Building the Kantorovich potential of five electrons on 9 sites of a kagome lattice

A finite lattice model has five electrons, at most one per site. Along two unit vectors at 60°, the sites are A (1,0), B (0,1), C (1,1), D (2,1), E (1,2), F (0,3), G (1,3), H (2,3), J (1,4):

   A
  B C D
     E
    F G H
       J

The softened Coulomb pair energy 200/√(r² + 2) is rounded to w = 115, 89, 82, 67, 60, 53, 52, 47 at squared distances r² = 1, 3, 4, 7, 9, 12, 13, 16. The mean occupations are ρ = A 0.95, B 0.9, C 0.9, D 0.45, E 0.4, F 0.35, G 0.35, H 0.35, J 0.35. A plan is a mixture of configurations (lists of occupied sites) with these means, and V is the least mean repulsion of any plan. No quantum state with these occupations has less.

The pair energies are
    B   C   D   E   F   G   H   J
A 115 115  89  82  67  60  52  47
B     115  82  89  82  67  53  52
C         115 115  89  82  67  60
D             115  82  89  82  67
E                 115 115  89  82
F                     115  82  89
G                         115 115
H                             115

Given any potential u on the sites, call a configuration's repulsion minus its sum of u its net energy. If c is the lowest of the 126 net energies, averaging gives V ≥ c + Σ u_i ρ_i. Start from the Hartree potential Σ_{j≠i} w_ij ρ_j, rounded: u = A 359, B 374, C 415, D 420, E 454, F 401, G 398, H 339, J 320. The lowest is ADEFJ, with c = 835 − 359 − 420 − 454 − 401 − 320 = −1119, so V ≥ −1119 + 1932.05 = 813.05.

If every lowest configuration has at most k electrons in a set S, but ρ(S) > k, raising u on S by δ gains δ(ρ(S) − k), until a fuller configuration ties. Each step scans many sets for an S with a large gain. It lists the configurations that are lowest, then one that ties with them soonest and its present net energy.
1. S = ABCGHJ has ρ = 3.8 but gets 2 from ADEFJ. ABDEJ has 3 there, at 820 − 359 − 374 − 420 − 454 − 320 = −1107, so δ = 12. Now u = (371, 386, 427, 420, 454, 401, 410, 351, 332), c = −1143, V ≥ 834.65.
2. S = ABC has ρ = 2.75 but gets at most 2 from ABDEJ, ABDFH, ADEFJ. ABCGH has 3 there, at 841 − 371 − 386 − 427 − 410 − 351 = −1104, so δ = 39. Now u = (410, 425, 466, 420, 454, 401, 410, 351, 332), c = −1221, V ≥ 863.9.
3. S = ABCD has ρ = 3.2 but gets 3 from ABCGH, ABDEJ, ABDFH. ABCDG has 4 there, at 929 − 410 − 425 − 466 − 420 − 410 = −1202, so δ = 19. Now u = (429, 444, 485, 439, 454, 401, 410, 351, 332), c = −1278, V ≥ 867.7.
4. S = CEF has ρ = 1.65 but gets 1 from ABCDG, ABCGH, ABDEJ, ABDFH. ABCFH has 2 there, at 837 − 429 − 444 − 485 − 401 − 351 = −1273, so δ = 5. Now u = (429, 444, 490, 439, 459, 406, 410, 351, 332), c = −1283, V ≥ 870.95.
5. S = ACDEFGHJ has ρ = 4.1 but gets 4 from ABCDG, ABCFH, ABCGH, ABDEJ, ABDFH. ACDFJ has 5 there, at 820 − 429 − 490 − 439 − 406 − 332 = −1276, so δ = 7. Now u = (436, 444, 497, 446, 466, 413, 417, 358, 339), c = −1311, V ≥ 871.65.
6. S = CE has ρ = 1.3 but gets at most 1 from ABCDG, ABCFH, ABCGH, ABDEJ, ABDFH, ACDFJ. ABCEJ has 2 there, at 872 − 436 − 444 − 497 − 466 − 339 = −1310, so δ = 1. Now u = (436, 444, 498, 446, 467, 413, 417, 358, 339), c = −1312, V ≥ 871.95.
7. S = EFG has ρ = 1.1 but gets 1 from ABCDG, ABCEJ, ABCFH, ABCGH, ABDEJ, ACDFJ. ABDFG has 2 there, at 848 − 436 − 444 − 446 − 413 − 417 = −1308, so δ = 4. Now u = (436, 444, 498, 446, 471, 417, 421, 358, 339), c = −1316, V ≥ 872.35.
8. S = CDEH has ρ = 2.1 but gets at most 2 from ABCDG, ABCEJ, ABCFH, ABCGH, ABDEJ, ABDFG, ACDFJ. ABCEH has 3 there, at 892 − 436 − 444 − 498 − 471 − 358 = −1315, so δ = 1. Now u = (436, 444, 499, 447, 472, 417, 421, 359, 339), c = −1318, V ≥ 872.45.
9. S = EFG has ρ = 1.1 but gets 1 from ABCDG, ABCEH, ABCEJ, ABCFH, ABCGH, ABDEJ, ACDFH, ACDFJ. ABCEG has 2 there, at 955 − 436 − 444 − 499 − 472 − 421 = −1317, so δ = 1. Now u = (436, 444, 499, 447, 473, 418, 422, 359, 339), c = −1319, V ≥ 872.55.
10. S = BCDEFGHJ has ρ = 4.05 but gets 4 from ABCDG, ABCEG, ABCEH, ABCEJ, ABCFH, ABCGH, ABDEG, ABDEJ, ABDFG, ACDFG, ACDFH, ACDFJ. BCDFH has 5 there, at 849 − 444 − 499 − 447 − 418 − 359 = −1318, so δ = 1. Now u = (436, 445, 500, 448, 474, 419, 423, 360, 340), c = −1323, V ≥ 872.6.

The lowest configurations can now be mixed into ρ, and such a plan attains the bound:
probability | configuration | repulsion | sum of u
0.35 | ABCEJ | 115 + 115 + 82 + 47 + 115 + 89 + 52 + 115 + 60 + 82 = 872 | 2195
0.2 | ABCDG | 115 + 115 + 89 + 60 + 115 + 82 + 67 + 115 + 82 + 89 = 929 | 2252
0.1 | ABCFH | 115 + 115 + 67 + 52 + 115 + 82 + 53 + 89 + 67 + 82 = 837 | 2160
0.1 | ABDFG | 115 + 89 + 67 + 60 + 82 + 82 + 67 + 82 + 89 + 115 = 848 | 2171
0.1 | ACDFH | 115 + 89 + 67 + 52 + 115 + 89 + 67 + 82 + 82 + 82 = 840 | 2163
0.05 | ABCEH | 115 + 115 + 82 + 52 + 115 + 89 + 53 + 115 + 67 + 89 = 892 | 2215
0.05 | ABCGH | 115 + 115 + 60 + 52 + 115 + 67 + 53 + 82 + 67 + 115 = 841 | 2164
0.05 | BCDFH | 115 + 82 + 82 + 53 + 115 + 89 + 67 + 82 + 82 + 82 = 849 | 2172
Hence V = 0.35·872 + 0.2·929 + 0.1·837 + 0.1·848 + 0.1·840 + 0.05·892 + 0.05·841 + 0.05·849 = 872.6, which is 93.2 below the mean field, Σ_{i<j} w_ij ρ_i ρ_j ≈ 965.8. Relative to that 93.2, the gap was 64% initially, 9.3% after step 2, 1.0% after step 5, 0.16% after step 8 and 0.054% after step 9.